Ranking nine arrangements of H₆⁴⁺ at R = 2 bohr

Two electrons (three for doublets and quartets) move in the continuum around fixed charges Z = 1, 1, 1, 1, 1 and 1. In atomic units Ĥ is the sum of h = −∇²/2 − ΣZ/r for each electron and the Coulomb energies among the electrons and among the centres. With R = 2, the shapes are:
(a) H(1), H(2), H(3), H(4), H(5) and H(6) lie on a line in that order, with spacing R (D∞h)
(b) H(1) and H(2) are the poles of a regular octahedron with every edge R, and H(3), H(4), H(5) and H(6) go round its equator (Oh)
(c) H(2), H(3), H(4), H(5) and H(6) go round a regular pentagon, at a distance R from H(1) at its centre (D5h)
(d) H(1) is the apex of a pentagonal pyramid with every edge R, and H(2), H(3), H(4), H(5) and H(6) go round its base (C5v)
(e) H(1), H(2), H(3), H(4), H(5) and H(6) go round a regular hexagon of side R (D6h, in the xy plane, with H(1) at (2.00, 0, 0))
(f) H(2) and H(3) are the poles of a trigonal bipyramid and H(4), H(5) and H(6) its equator, all at a distance R from H(1) at its centre (D3h)
(g) a right triangular prism with every edge R has H(1), H(2) and H(3) at its base, and H(4), H(5) and H(6) above them in that order (D3h)
(h) H(1), H(2) and H(3) are one row of a square grid of spacing R, and H(4), H(5) and H(6) lie beside them in that order (D2h, in the xy plane, with H(1) at (−1.00, −2.00, 0) and H(2) at (−1.00, 0, 0))
(i) H(1), H(2) and H(3) form an equilateral triangle of side 2R, and H(4), H(5) and H(6) are the midpoints of the sides opposite them, in that order (D3h)
How are their lowest singlets, triplets, doublets and quartets ordered?

Bounds are rounded outwards (lower ones down, upper ones up). Widths come from the printed bounds.

Each shape's own Coulomb energy, and certified bounds on its lowest one-electron levels, are:

shape | centres' energy | lower bounds on the levels of h
(a) | 5·1/2 + 4·1/4 + 3·1/6 + 2·1/8 + 1/10 = 4.35 | 1σg −2.2659, 1σu −2.0860, 2σg −1.8858
(b) | 12·1/2 + 3·1/2.828 ≈ 7.061 | 1a₁g −3.387, 1t₁u −2.611, 1eg −2.000
(c) | 5·1/2 + 5·1/2.351 + 5·1/3.804 ≈ 5.941 | 1a₁′ −2.9931, 1e₁′ −2.3977, 2a₁′ −1.9570
(d) | 10·1/2 + 5·1/3.236 ≈ 6.545 | 1a₁ −3.1823, 1e₁ −2.5587, 2a₁ −2.2635
(e) | 6·1/2 + 6·1/3.464 + 3·1/4 ≈ 5.482 | 1a₁g −2.6537, 1e₁u −2.3469, 1e₂g −1.8955
(f) | 5·1/2 + 6·1/2.8284 + 3·1/3.4641 + 1/4 ≈ 5.737 | 1a₁′ −2.9667, 1a₂″ −2.2949, 1e′ −2.2320
(g) | 9·1/2 + 6·1/2.8284 ≈ 6.621 | 1a₁′ −3.1969, 1a₂″ −2.6095, 1e′ −2.4723
(h) | 7·1/2 + 4·1/2.8284 + 2·1/4 + 2·1/4.4721 ≈ 5.861 | 1ag −2.9008, 1b₂u −2.4510, 1b₃u −2.3430
(i) | 9·1/2 + 3·1/3.464 + 3·1/4 ≈ 6.116 | 1a₁′ −3.0402, 1e′ −2.4692, 2a₁′ −1.9097

The electrons' repulsion is positive, so filling those levels gives a lower bound, called bare. Bazley's bound restores part of the repulsion, by the Cauchy–Schwarz inequality 1/r₁₂ ≥ (Q r₁₂ Q)⁻¹ on a set Q of orbital pairs. Correlated Gaussians give the upper bound. If that lies below Bazley's bound ρ on the next level of the same symmetry (or a later one, if several are treated together), their residual, weighted by the inverse kinetic energy, gives a third lower bound (Temple and Lehmann). The lowest singlet has no node and so is totally symmetric, while for other spins the lower bounds are taken over every symmetry and Gaussians are tried in the likeliest. The leading configurations' weights are uncertified. Energies below include the centres' own, unrounded. Each enclosure's width is divided by the difference between the table's highest and lowest upper bounds, and braces group chains of overlapping enclosures.

singlet | lowest found | bare | Bazley | best enclosure | width
(a) | ¹Σg⁺ (1σg)² 69% | −0.182 | 0.228 | [0.236830, 0.236942] | 0.016%
(b) | ¹A₁g (1a₁g)² 96% | 0.286 | 0.907 | [0.9292734, 0.9293350] | 0.0089%
(c) | ¹A₁′ (1a₁′)² 93% | −0.046 | 0.555 | [0.5756768, 0.5756909] | 0.0020%
(d) | ¹A₁ (1a₁)² 95% | 0.180 | 0.780 | [0.798383, 0.798554] | 0.025%
(e) | ¹A₁g (1a₁g)² 92% | 0.174 | 0.616 | [0.62404728, 0.62405636] | 0.0013%
(f) | ¹A₁′ (1a₁′)² 93% | −0.197 | 0.419 | [0.446304, 0.446842] | 0.078%
(g) | ¹A₁′ (1a₁′)² 96% | 0.227 | 0.808 | [0.8263217, 0.8263633] | 0.0060%
(h) | ¹Ag (1ag)² 93% | 0.059 | 0.610 | [0.628368, 0.628509] | 0.020%
(i) | ¹A₁′ (1a₁′)² 94% | 0.035 | 0.622 | [0.6408510, 0.6408849] | 0.0049%

So (a) < (f) < (c) < (e) < (h) < (i) < (d) < (g) < (b), with (a) the lowest of these by at least 0.209362. Of 36 comparisons with the upper bounds, the bare bounds settle 1, Bazley's 33 and the best 36. Without the centres' energy the order is (b) < (g) < (d) < (i) < (c) < (f) < (h) < (e) < (a).

triplet | lowest found | bare | Bazley | best enclosure | width
(a) | ³Σu⁺ 1σg 1σu 93% | −0.002 | 0.263 | [0.2686352, 0.2686959] | 0.0048%
(b) | ³T₁u 1a₁g 1t₁u 99% | 1.062 | 1.514 | [1.5261239, 1.5262099] | 0.0068%
(c) | ³E₁′ 1a₁′ 1e₁′ 98% | 0.550 | 0.953 | [0.9587373, 0.9587819] | 0.0035%
(d) | ³E₁ 1a₁ 1e₁ 98% | 0.804 | 1.225 | [1.231457, 1.231864] | 0.032%
(e) | ³E₁u 1a₁g 1e₁u 98% | 0.481 | 0.813 | [0.8161656, 0.8161903] | 0.0020%
(f) | ³A₂″ 1a₁′ 1a₂″ 98% | 0.475 | 0.885 | [0.894202, 0.894597] | 0.031%
(g) | ³A₂″ 1a₁′ 1a₂″ 99% | 0.814 | 1.237 | [1.2456797, 1.2457406] | 0.0048%
(h) | ³B₂u 1ag 1b₂u 98% | 0.509 | 0.877 | [0.8850849, 0.8851801] | 0.0076%
(i) | ³E′ 1a₁′ 1e′ 98% | 0.606 | 1.017 | [1.022778, 1.023049] | 0.022%

So (a) < (e) < (h) < (f) < (c) < (i) < (d) < (g) < (b), with (a) the lowest of these by at least 0.5474697. Of 36 comparisons with the upper bounds, the bare bounds settle 13, Bazley's 35 and the best 36. Without the centres' energy the order is (b) < (g) < (d) < (i) < (c) < (h) < (f) < (e) < (a).

doublet | lowest found | bare | Bazley | best enclosure | width
(b) | ²T₁u | −2.325 | −0.735 | [−0.69110, −0.68414] | 2.1%
(c) | ²E₁′ | −2.443 | −0.997 | [−0.997, −0.9603] | 11%
(d) | ²E₁ | −2.379 | −0.873 | [−0.8637, −0.8370] | 8.2%
(e) | ²E₁u | −2.173 | −0.974 | [−0.974, −0.9507] | 7.2%
(f) | ²A₂″ | −2.491 | −1.028 | [−1.0147, −0.9847] | 9.2%
(g) | ²A₂″ | −2.382 | −0.876 | [−0.8496, −0.8300] | 6.0%
(h) | ²B₂u | −2.392 | −1.047 | [−1.047, −1.0088] | 12%

No doublet was sought for (a) or (i). For the others {(h), (f), (c), (e)} < {(d), (g)} < (b). Within braces, (h) lies below (c) and (e); (f) lies below (e). Of 21 comparisons with the upper bounds, the bare bounds settle 0, Bazley's 17 and the best 17. Without the centres' energy the order is (b) < (g) < (d) < {(c), (h)} < (f) < (e).

quartet | lowest found | bare | Bazley | best enclosure | width
(b) | ⁴T₁g | −1.549 | −0.204 | [−0.18267, −0.17389] | 1.3%
(c) | ⁴A₂′ | −1.848 | −0.677 | [−0.66769, −0.66248] | 0.79%
(d) | ⁴A₂ | −1.755 | −0.506 | [−0.49358, −0.48929] | 0.65%
(e) | ⁴A₂g | −1.866 | −0.842 | [−0.83438, −0.83171] | 0.41%
(f) | ⁴E″ | −1.757 | −0.577 | [−0.577, −0.5562] | 3.2%
(g) | ⁴E″ | −1.658 | −0.384 | [−0.3725, −0.3592] | 2.0%
(h) | ⁴B₁g | −1.834 | −0.691 | [−0.691, −0.6689] | 3.4%

No quartet was sought for (a) or (i). For the others (e) < (h) < (c) < (f) < (d) < (g) < (b), with (e) the lowest of these by at least 0.14071. Of 21 comparisons with the upper bounds, the bare bounds settle 0, Bazley's 20 and the best 21. Without the centres' energy the order is (b) < (d) < (g) < (c) < (h) < {(e), (f)}.